Casimir bounds for spins 1/2 on a tetrahedron with a bridging site beside each edge

All 10 sites have spin s = 1/2. H = Σ J Sᵢ·Sⱼ over 18 bonds:
J = 1 on 1–2, 1–3, 1–4, 1–5, 1–6, 1–7, 2–3, 2–4, 2–5, 2–8, 2–9, 3–4, 3–6, 3–8, 3–10, 4–7, 4–9, 4–10
Bound E₀, the lowest of its 1024 energies, by splitting H into solvable pieces.

Bounds are rounded outwards (lower ones down, upper ones up). Gaps, the slack and its shares come from the printed numbers.

If H is a sum of pieces, E₀ is at least the sum of their lowest eigenvalues. S(A) sums the spins on the sites A, so S(A)² = Σ s(s+1) + 2Σ Sᵢ·Sⱼ. Two such spins of sizes a and b, coupled to c (written a ⊗ b → c), have S(A)·S(B) = [c(c+1) − a(a+1) − b(b+1)]/2. Images are under the 24 symmetries generated by (3 4)(6 7)(8 9), (2 3)(5 6)(9 10) and (1 2)(6 8)(7 9).

Minimizing each bond, E₀ ≥ −18×(1/2)×(1/2 + 1) = −13.5. That would need S₁·S(2…7) = −6×0.75 = −4.5, below its minimum −2.

A star is a site with some of its neighbours. A linear program shares the couplings among stars:
  0.5 S₁·S(2…7) ≥ −0.5×(1/2)×(3 + 1) = −1; likewise S₂·S(1,3,4,5,8,9), S₃·S(1,2,4,6,8,10) and S₄·S(1,2,3,7,9,10)
  0.5 S₁·S(5,6,7) ≥ −0.5×(1/2)×(3/2 + 1) = −0.625; likewise S₂·S(5,8,9), S₃·S(6,8,10) and S₄·S(7,9,10)
Pairs in several pieces get their full J: 2×0.5 = 1 on 1–2, 1–5 (and pairs equivalent by symmetry). So E₀ ≥ −4×1 − 4×0.625 = −6.5. No weights do better: ⟨Sᵢ·Sⱼ⟩ = −0.25 on 1–2, 1–3, 1–4, 2–3, 2–4, 3–4; −5/12 on 1–5, 1–6, 1–7, 2–5, 2–8, 2–9, 3–6, 3–8, 3–10, 4–7, 4–9, 4–10 obeys all such inequalities at this energy. But it makes S(1,2,5)² = 2.25 + 2×(−0.25 − 2×5/12) = 1/12, below its minimum 0.75.

Adding triangles and tetrahedra:
  0.5 S(1,2,5)² ≥ 0.5×(1/2)×(3/2) = 0.375; likewise S(1,3,6)², S(1,4,7)², S(2,3,8)², S(2,4,9)² and S(3,4,10)²
Subtract the squares' s(s+1) terms, 9×0.75 = 6.75. So E₀ ≥ 6×0.375 − 6.75 = −4.5. Bicliques such as S(1,2)·S(3,4,5) gain nothing.

Any state's mean energy bounds E₀ from above. A collinear state with 2, 3, 4 down frustrates 1–5, 1–6, 1–7, 2–3, 2–4, 3–4 and gives −12×0.25 + 6×0.25 = −1.5. In a coupled state Sᵢ acts as gᵢS(A) (projection theorem), with g = 1 at first. Joining A to B adds the energy K times the product S(A)·S(B), where K = Σ J gᵢgⱼ over the bonds between them:
  Align S(5,9) to 1: g = 1/2.
  Align S(6,8) to 1: g = 1/2.
  S₁ with S₇, 1/2 ⊗ 1/2 → 0: product (0 − 0.75 − 0.75)/2 = −0.75, K = 1, energy −0.75.
  S₄ with S₁₀, 1/2 ⊗ 1/2 → 0: product (0 − 0.75 − 0.75)/2 = −0.75, K = 1, energy −0.75.
  S₂ with S(5,9), 1/2 ⊗ 1 → 1/2: product (0.75 − 0.75 − 2)/2 = −1, K = 2×1×(1/2) = 1, energy −1; g scales by (0.75 − 1)/0.75 = −1/3 and 4/3.
  S₃ with S(6,8), 1/2 ⊗ 1 → 1/2: product (0.75 − 0.75 − 2)/2 = −1, K = 2×1×(1/2) = 1, energy −1; g scales by (0.75 − 1)/0.75 = −1/3 and 4/3.
  S(2,5,9) with S(3,6,8), 1/2 ⊗ 1/2 → 1: product (2 − 0.75 − 0.75)/2 = 0.25, K = 1×(−1/3)×(−1/3) + 1×(−1/3)×(2/3) = −1/9, energy −1/36.
So E₀ ≤ −2×0.75 − 2×1 − 1/36 = −127/36, with S = 1 carried by S(2,3,5,6,8,9).

method | certified E₀ | relative gap to −3.9844
18 bonds | ≥ −13.5000 | 239%
+ 234 stars | ≥ −6.5000 | 63%
+ 11 triangles and tetrahedra | ≥ −4.5000 | 13%
+ 21 bicliques | ≥ −4.5000 | 13%
+ mixtures of S(A)², S(B)², S(A)·S(B) (<0.1 s) | ≥ −4.5000 | 13%
SDP, ⟨O†O⟩ ≥ 0 for O linear in the spins (5 moments, <0.1 s) | ≥ −6.6962 | 68%
SDP, O quadratic (42 moments, <0.1 s) | ≥ −4.2024 | 5.5%
collinear | ≤ −1.5000 | 62%
coupled | ≤ −3.5277 | 11%
diagonalization (blocks ≤ 90, <0.1 s) | −3.9845 to −3.9844 | 0

Uncertified ⟨Sᵢ·Sⱼ⟩, averaged over images, in the ground state (coupled state in brackets): 0.051 (0.005) on 1–2, −0.358 (−0.296) on 1–5. The last split's slack, −3.9844 + 4.5 = 0.5156, divides among its pieces by how far their means in that state (from unrounded correlations) exceed their minima:
piece | mean | minimum | share with images
0.5 S(1,2,5)² | 0.461 | 0.375 | 100%

Diagonalization finds S = 1 for the ground state. It puts other total spins, led by 0, above −3.8515, so at least 0.1329 higher.